Bottom of the lowest band, from local energies, in a tetragonal lattice with space group P4₂/mnm

A particle in the infinite continuum has H = −∇² + V, where

V = 0.4 C₁ + 0.5 C₂
C₁ = cos x cos z + cos y cos z
C₂ = sin 2x sin y + sin x sin 2y

The coordinates are the phases bᵢ·r of the cell's reciprocal basis, so ∇² = ∂x² + ∂y² + 1.5∂z², with energies in units of ħ²b₁²/2m. Reciprocal vectors G = (h, j, l) have integer entries, and |G|² = h² + j² + 1.5l². Bound the least energy E₀, which is measured from V's mean.

Bounds are rounded outwards (lower ones down, upper ones up). Percentages come from the printed numbers.

Term by term V ≥ −(0.4×2 + 0.5×2) = −1.8, and subdividing the cell proves V ≥ v = −1.28. To improve on E₀ ≥ −1.28, write H = (∇ + ∇S)†·(∇ + ∇S) + ε, with S real and periodic. Here ε = V + ∇²S − |∇S|² is the local energy of exp(−S). The first term is nonnegative and annihilates exp(−S), so min ε ≤ E₀ ≤ max ε (Barta).

Build S from C₁ and C₂. Each symmetrized wave C below has −∇²C = tC, so its coefficient in ∇Cᵢ·∇Cⱼ is that in CᵢCⱼ times (tᵢ + tⱼ − t)/2.

wave | t | size at most
C₁ | 2.5 | 2
C₂ | 5 | 2
C₃ = cos x cos y | 2 | 1
C₄ = sin x sin y cos z | 3.5 | 1
C₅ = cos 2x + cos 2y | 4 | 2
C₆ = cos 2z | 6 | 1
C₇ = cos x cos y cos 2z | 8 | 1
C₈ = sin 2x sin 2y cos z | 9.5 | 1
C₉ = cos 3x cos y + cos x cos 3y | 10 | 2
C₁₀ = cos 2x cos 2z + cos 2y cos 2z | 10 | 2
C₁₁ = sin 3x sin y cos z + sin x sin 3y cos z | 11.5 | 2
C₁₂ = cos 4x + cos 4y | 16 | 2
C₁₃ = cos 3x cos 3y | 18 | 1
C₁₄ = cos 4x cos 2y + cos 2x cos 4y | 20 | 2

C₁² = 1/2 + C₃ + (1/4) C₅ + (1/2) C₆ + C₇ + (1/4) C₁₀, so |∇C₁|² = 5/4 + (3/2) C₃ + (1/8) C₅ − (1/4) C₆ − (3/2) C₇ − (5/8) C₁₀
C₁C₂ = C₄ + C₈ + (1/2) C₁₁, so ∇C₁·∇C₂ = 2 C₄ − C₈ − C₁₁
C₂² = 1/2 + (1/2) C₃ − (1/4) C₅ − (1/2) C₉ − (1/4) C₁₂ + (1/2) C₁₃ + (1/4) C₁₄, so |∇C₂|² = 5/2 + 2 C₃ − (3/4) C₅ + (3/4) C₁₂ − 2 C₁₃ − (5/4) C₁₄

For S = s₁C₁ + s₂C₂, ε has mean −1.25 s₁² − 2.5 s₂², and its terms include C₁ times 0.4 − 2.5 s₁ and C₂ times 0.5 − 5 s₂.

The coefficients 0.16 and 0.1 would make ∇²S cancel V. Taking just that, S = 0.16 C₁ + 0.1 C₂ gives
ε = −0.057 − 0.0584 C₃ − 0.064 C₄ + 0.0043 C₅ + 0.0064 C₆ + 0.0384 C₇ + 0.032 C₈ + 0.016 C₁₀ + 0.032 C₁₁ − 0.0075 C₁₂ + 0.02 C₁₃ + 0.0125 C₁₄.
The waves add up to at most 0.36380 in size, so E₀ ≥ −0.4208.

Tuned for the true minimum, S = 0.13 C₁ + 0.097 C₂ gives
ε = −0.0446475 + 0.075 C₁ + 0.015 C₂ − 0.044168 C₃ − 0.05044 C₄ + 0.00494425 C₅ + 0.004225 C₆ + 0.02535 C₇ + 0.02522 C₈ + 0.0105625 C₁₀ + 0.02522 C₁₁ − 0.00705675 C₁₂ + 0.018818 C₁₃ + 0.01176125 C₁₄.
At (π/2, π/2, 0), ε ≈ −0.2100, and subdivision proves −0.2216 ≤ ε ≤ 0.151 everywhere.

Since min ε is concave in S, it can be maximized numerically, and then proved by subdivision. The listed waves join S in order of their terms' sizes in the last ε above. The shortfall is measured from the upper end of −0.05795 ≤ E₀ ≤ −0.05794, which Ritz's method and a Schur complement give in 657 fully symmetric functions (the ground state is positive, so it has that symmetry).

waves in S | rounded coefficients of C₁, C₂ | E₀ ≥ | relative shortfall | time
C₁ and C₂ | 0.12, 0.097 | −0.2182 | 277% | 91 ms
+ C₄, C₁₁ | 0.15, 0.099 | −0.1591 | 175% | 0.3 s
+ C₃, C₇, C₈ | 0.15, 0.095 | −0.1195 | 106% | 1.1 s
+ C₅, C₆, C₉, C₁₀, C₁₂, C₁₃, C₁₄ | 0.16, 0.099 | −0.0688 | 19% | 0.7 s
+ 14 more from the previous row's ε | 0.16, 0.100 | −0.0600 | 3.6% | 1.1 s

The dual of the first row minimizes the energy over densities subject only to the uncertainty relation ⟨−∇²⟩ ≥ (25/16) ⟨C₁⟩²/⟨5/4 + (3/2) C₃ + (1/8) C₅ − (1/4) C₆ − (3/2) C₇ − (5/8) C₁₀⟩ and those for other mixtures of C₁ and C₂. These means are uncertified:

mean of | relaxed density | ground state
C₁ | −0.44 | −0.17
C₂ | −0.43 | −0.10
−∇² | 0.17 | 0.060

Second-order perturbation theory gives −0.4²×(1/2)/2.5 − 0.5²×(1/2)/5 ≈ −0.05700, which is provably too high, by about 1.6% of |E₀|.